8 bosons with Coulomb, linear and harmonic forces in 3D

In the 3D continuum (ħ = 1), 8 bosons have H = Σ pᵢ²/2 + Σ (−1/rᵢⱼ + rᵢⱼ + rᵢⱼ²), with 28 pairs. Bound the lowest energy E at zero total momentum.

Final and intermediate bounds are rounded outwards (lower ones down, upper ones up), with their coefficients rounded in the safe direction. Gaps come from the printed numbers.

1. Hall and Post's identity. At zero total momentum Σ pᵢ² = Σ (pᵢ − pⱼ)²/8, so H is 1/4 of a sum over pairs of h = −∇² − 4/r + 4r + 4r².

2. A Coulomb envelope. Positive powers of r are convex in 1/r, so they lie above their tangents, and −∇² − g/r ≥ −g²/(2ℓ + 2)² at angular momentum ℓ.
Touching at r = 0.4, h ≥ −∇² + 5.12 − 5.152/r ≥ 5.12 − 5.152²/4 ≥ −1.516.
So E ≥ 7(−1.516) ≥ −10.62.

3. Local energies. If φu > 0 and Q = r(h − ε)(φu)/φ ≥ 0, then h ≥ ε at that angular momentum, by Barta's inequality. The polynomial u is the series solution of Q = 0, cut off and rounded down.
ε = −0.3, φ = exp(−2.1r − 0.8r²): Q = −ru″ − (2 − 4.2r − 3.2r²)u′ + (0.2 + 0.69r − 2.72r² + 1.44r³)u.
Then u = 1 + 0.1r gives Q ≥ 1.13r − 2.34r² + 1.16r³ + 0.144r⁴ ≥ r(r − 0.87)²(1.41 + 0.144r), term by term.
ε = −0.03, φ = exp(−2.7r − 0.8r²): Q = −ru″ − (2 − 5.4r − 3.2r²)u′ + (1.4 − 2.46r − 4.64r² + 1.44r³)u.
Then u = 1 + 0.7r + 0.383r² gives Q ≥ 0.002r + 0.5506r² − 0.2990r³ − 0.7692r⁴ + 0.5515r⁵ ≥ r²(r − 1.1)²(0.444 + 0.5515r), term by term.
ε = 0.032, φ = exp(−2.7r − 0.8r²): Q = −ru″ − (2 − 5.4r − 3.2r²)u′ + (1.4 − 2.522r − 4.64r² + 1.44r³)u.
Then u = 1 + 0.7r + 0.373r² + 0.0321r³ gives Q ≥ 0.2034r³ − 0.4956r⁴ + 0.3881r⁵ + 0.04622r⁶ ≥ 0, as 0.4956² ≤ 4·0.2034·0.3881.
The first polynomial gives E ≥ 7(−0.3) = −2.1, and the last E ≥ 7·0.032 ≥ 0.22.

4. A trial state. With all 8 in exp(−r²/2), the relative motion has the oscillator energy 21/2, half of it kinetic, and Σ⟨1/rᵢⱼ⟩ = 28·√(2/π) ≥ 22.340, Σ⟨rᵢⱼ⟩ = 28·2√(2/π) ≤ 44.682 and Σ⟨rᵢⱼ²⟩ = 28·3 = 84.

5. The upper bound. Stretching that state by t gives ⟨H⟩ ≤ 21/(4t²) − 22.34/t + 44.682t + 84t². At t = 0.32, E ≤ 4.36.

Result: 0.22 ≤ E ≤ 4.36. Relative to the trial state's kinetic energy, (21/4)/0.32² ≈ 51.3, the gaps are 29.2% (Coulomb envelope), 12.6% (first polynomial) and 8.1% (last polynomial). The pair's numerical solution, which guided each ε, would give 0.35 (uncertified).

Second case. 8 bosons have H = Σ pᵢ²/2 + Σ (−2/rᵢⱼ + rᵢⱼ + rᵢⱼ²/4), with 28 pairs.

1. Hall and Post's identity. At zero total momentum Σ pᵢ² = Σ (pᵢ − pⱼ)²/8, so H is 1/4 of a sum over pairs of h = −∇² − 8/r + 4r + r².

2. A Coulomb envelope.
Touching at r = 0.2, h ≥ −∇² + 1.72 − 8.176/r ≥ 1.72 − 8.176²/4 ≥ −14.992.
So E ≥ 7(−14.992) ≥ −104.95.

3. Local energies.
ε = −14.42, φ = exp(−4.2r − 0.25r²): Q = −ru″ − (2 − 8.4r − r²)u′ + (0.4 − 1.72r − 0.2r² + 0.75r³)u.
Then u = 1 + 0.2r gives Q ≥ 0.04r − 0.344r² + 0.71r³ + 0.15r⁴ ≥ r(r − 0.2261)²(0.77783 + 0.15r), term by term.
Hence E ≥ 7(−14.42) = −100.94.

4. A trial state. As in the last case.

5. The upper bound. Stretching that state by t gives ⟨H⟩ ≤ 21/(4t²) − 44.68/t + 44.682t + 21t². At t = 0.22, E ≤ −83.77.

Result: −100.94 ≤ E ≤ −83.77. Relative to the trial state's kinetic energy, (21/4)/0.22² ≈ 108, the gaps are 19.6% (Coulomb envelope) and 15.9% (last polynomial). The pair's numerical solution would give −100.64 (uncertified).

Third case. 8 bosons have H = Σ pᵢ²/2 + Σ (1/rᵢⱼ + 2rᵢⱼ + rᵢⱼ²/2), with 28 pairs.

1. Hall and Post's identity. At zero total momentum Σ pᵢ² = Σ (pᵢ − pⱼ)²/8, so H is 1/4 of a sum over pairs of h = −∇² + 4/r + 8r + 2r².

2. A Coulomb envelope.
Touching at r = 0.77, h ≥ −∇² + 15.8774 − 2.569332/r ≥ 15.8774 − 2.569332²/4 ≥ 14.227.
So E ≥ 7·14.227 ≥ 99.58.

3. Local energies.
ε = 16.0, φ = exp(−1.1r − 0.56r²): Q = −ru″ − (2 − 2.2r − 2.24r²)u′ + (6.2 − 13.85r + 5.536r² + 0.7456r³)u.
Then u = 1 + 3.1r gives Q ≥ 12.1r − 30.5r² + 17.9r³ + 2.31r⁴ ≥ r(r − 0.75)²(21.3 + 2.31r), term by term.
ε = 16.5, φ = exp(−2r − 0.56r²): Q = −ru″ − (2 − 4r − 2.24r²)u′ + (8 − 17.14r + 3.52r² + 0.7456r³)u.
Then u = 1 + 4r + 5.1r² gives Q ≥ 0.26r + 25.5r² − 49.8r³ + 20.9r⁴ + 3.80r⁵ ≥ r²(r − 0.95)²(28.1 + 3.80r), term by term.
ε = 16.79, φ = exp(−2.5r − 0.56r²): Q = −ru″ − (2 − 5r − 2.24r²)u′ + (9 − 19.68r + 2.4r² + 0.7456r³)u.
Then u = 1 + 4.5r + 7.22r² + 5.09r³ gives Q ≥ 0.02r² + 23.96r³ − 45.29r⁴ + 17.59r⁵ + 3.795r⁶ ≥ r³(r − 0.9780)²(25.013 + 3.795r), term by term.
ε = 16.924, φ = exp(−3.6r − 0.56r²): Q = −ru″ − (2 − 7.2r − 2.24r²)u′ + (11.2 − 26.524r − 0.064r² + 0.7456r³)u.
Then u = 1 + 5.6r + 12.75r² + 15.86r³ + 11.97r⁴ + 5.602r⁵ + 1.492r⁶ gives Q ≥ 0.016r + 0.0256r² + 0.1342r³ + 0.00792r⁴ + 0.00068r⁵ + 6.3788r⁶ − 10.956r⁷ + 4.0813r⁸ + 1.1124r⁹ ≥ r⁶(r − 0.97)²(6.23 + 1.1124r), term by term.
The first polynomial gives E ≥ 7·16.0 = 112, and the last E ≥ 7·16.924 ≥ 118.46.

4. A trial state. With all 8 in exp(−r²/2), the relative motion has the oscillator energy 21/2, half of it kinetic, and Σ⟨1/rᵢⱼ⟩ = 28·√(2/π) ≤ 22.341, Σ⟨rᵢⱼ⟩ = 28·2√(2/π) ≤ 44.682 and Σ⟨rᵢⱼ²⟩ = 28·3 = 84.

5. The upper bound. Stretching that state by t gives ⟨H⟩ ≤ 21/(4t²) + 22.341/t + 89.364t + 42t². At t = 0.55, E ≤ 119.84.

Result: 118.46 ≤ E ≤ 119.84. Relative to the trial state's kinetic energy, (21/4)/0.55² ≈ 17.4, the gaps are 116% (Coulomb envelope), 45.1% (first polynomial) and 7.9% (last polynomial). The pair's numerical solution would give 118.67 (uncertified).